43 + 12 unequal charges on the sphere S⁵ with the logarithmic repulsion −ln r

55 classical particles lie on the unit sphere in ℝ⁶: 43 of kind A with charge q = 1 and 12 of kind B with charge q = 2. A pair at chord distance r has the energy qq′ times −ln r. Enclose the lowest total energy E₀.

Bounds are rounded outwards (lower ones down, upper ones up). Unless stated otherwise, gaps come from the printed bounds, and shares of the gap are rounded so that they add up.

With t = x·y = 1 − r²/2, two unit charges have f(t) = −½ ln(2 − 2t). The zonal polynomials of S⁵ are P₁ = t, P₂ = (6t² − 1)/5, P₃ = (8t³ − 3t)/5, P₄ = (80t⁴ − 48t² + 3)/35, … By the addition theorem, Σ_ij z_i z_j P_k(t_ij) ≥ 0 for any weights z.

First take z = q. Then any h = Σ c_k P_k ≤ f with c₁, c₂, … ≥ 0 gives E₀ ≥ [4489c₀ − 91h(1)]/2, as Σq = 67 and Σq² = 91. That is the Delsarte–Yudin problem for M = 4489/91 ≈ 49.33 equal particles. If their low multipoles vanished, a particle's partners would have Σ t^j = M⟨t^j⟩ − 1, with the uniform average ⟨t^j⟩, that is −1, 7.2216, −1, 2.0831, −1, 0.5416, … The best h of degree m touches f at the nodes t of their Gauss or Radau rule, with weights w, and proves 45.5 Σ w f. The table uses the unrounded t and w.
m | t (w) | f(t) | lower bound
1 | −0.021 (48.33) | −0.3568 | −784.7
2 | −1 (6.5), 0.131 (41.83) | −0.6931, −0.2761 | −730.5
3 | −0.447 (21.77), 0.329 (26.56) | −0.5313, −0.1472 | −704.25
4 | −1 (1.33), −0.330 (24.66), 0.379 (22.34) | −0.6931, −0.4891, −0.1084 | −700.96
5 | −0.799 (3.57), −0.267 (23.89), 0.394 (20.87) | −0.6403, −0.4647, −0.09602 | −700.43

A single h touches f at the same t for all pairs, whatever their charges. Instead give pairs of the kinds a and b their own h_ab = c_ab + Σ G_k[a, b] P_k ≤ f. If the matrices G_k are positive semidefinite, each multipole term T_k = ½ Σ_ij q_i q_j G_k[a_i, a_j] P_k(t_ij) is nonnegative, and E is a constant plus Σ_pairs qq′(f − h_ab) + Σ T_k. A certificate of degree 4, checked in interval arithmetic, is
h_AA = −0.297418 + 0.57781 P₁ + 0.27381 P₂ + 0.13964 P₃ + 0.04791 P₄
h_AB = −0.298298 + 0.5712 P₁ + 0.26178 P₂ + 0.12164 P₃ + 0.03621 P₄
h_BB = −0.299558 + 0.56468 P₁ + 0.25028 P₂ + 0.10656 P₃ + 0.02737 P₄
The G_k pass an exact positivity test, with determinants 8.3×10⁻⁶, 4.0×10⁻⁷, 8.4×10⁻⁵, 1.3×10⁻⁷. The constant is qq′c_ab for each pair, less ½q² Σ_k G_k[a, a] for each particle:
E₀ ≥ 903 × (−0.297418) + 1032 × (−0.298298) + 264 × (−0.299558) − 21.5 × 1.03917 − 24 × 0.94889 = −700.610817.

Semidefinite programs give the best certificates. The middle columns are the dual optimum's nearest shell with at least 0.05 partners, as t (partners), and are uncertified.
degree | A around A | A around B | B around B | lower bound | seconds
1 | −0.01 (42) | −0.025 (43) | −0.041 (11) | −784.6 | 0.06
2 | 0.15 (36.66) | 0.123 (36.39) | 0.097 (10.09) | −730.4 | 0.07
4 | 0.438 (17.38) | 0.349 (21.5) | 0.269 (6.02) | −700.60 | 0.2
5 | 0.477 (14.89) | 0.36 (19.27) | 0.266 (7.13) | −699.780 | 0.2
6 | 0.475 (14.47) | 0.361 (20.77) | 0.268 (5.98) | −699.772 | 0.3
10 | 0.475 (14.59) | 0.36 (20.28) | 0.271 (6.28) | −699.766 | 0.5
18 | 0.475 (14.59) | 0.36 (20.28) | 0.271 (6.27) | −699.766 | 0.8

The best of 785 numerical descents has its nearest pairs in these ranges (up to four in a row).
pairs | t (partners) | energy of all such pairs
A around A | 0.64 to −0.91 (42) | −276.257
A around B | 0.48 to 0.23 (19.5), 0.14 (0.08), 0.04 to 0.01 (0.17), −0.15 to −0.52 (22) | −335.695
B around B | 0.36 to 0.22 (6.17), −0.28 to −0.39 (3.67), −0.47 to −0.5 (0.67), −0.99 (0.5) | −87.436
So −699.766 ≤ E₀ ≤ −699.388. Relative to the correlation energy (the 58.01 saved over random positions), the gap is 1.8% with a single h of degree 5, and with matrices 147% at degree 1, 53% at 2, 2.1% at 4, 0.68% at 5, 0.66% at 6, 0.65% at 10 and 0.65% at 18.

From unrounded values, the last gap comes from f − h on AA pairs (31%), f − h on AB pairs (21%), T₅ (13%), T₉ (11%) and other terms, each no larger (24% in all). In the degree-18 certificate, the top eigenvectors of G₁, G₂, …, times the charges, weight a B 1.97, 1.87, 1.66, 1.31, 0.67 times as much as an A, against the charge ratio 2.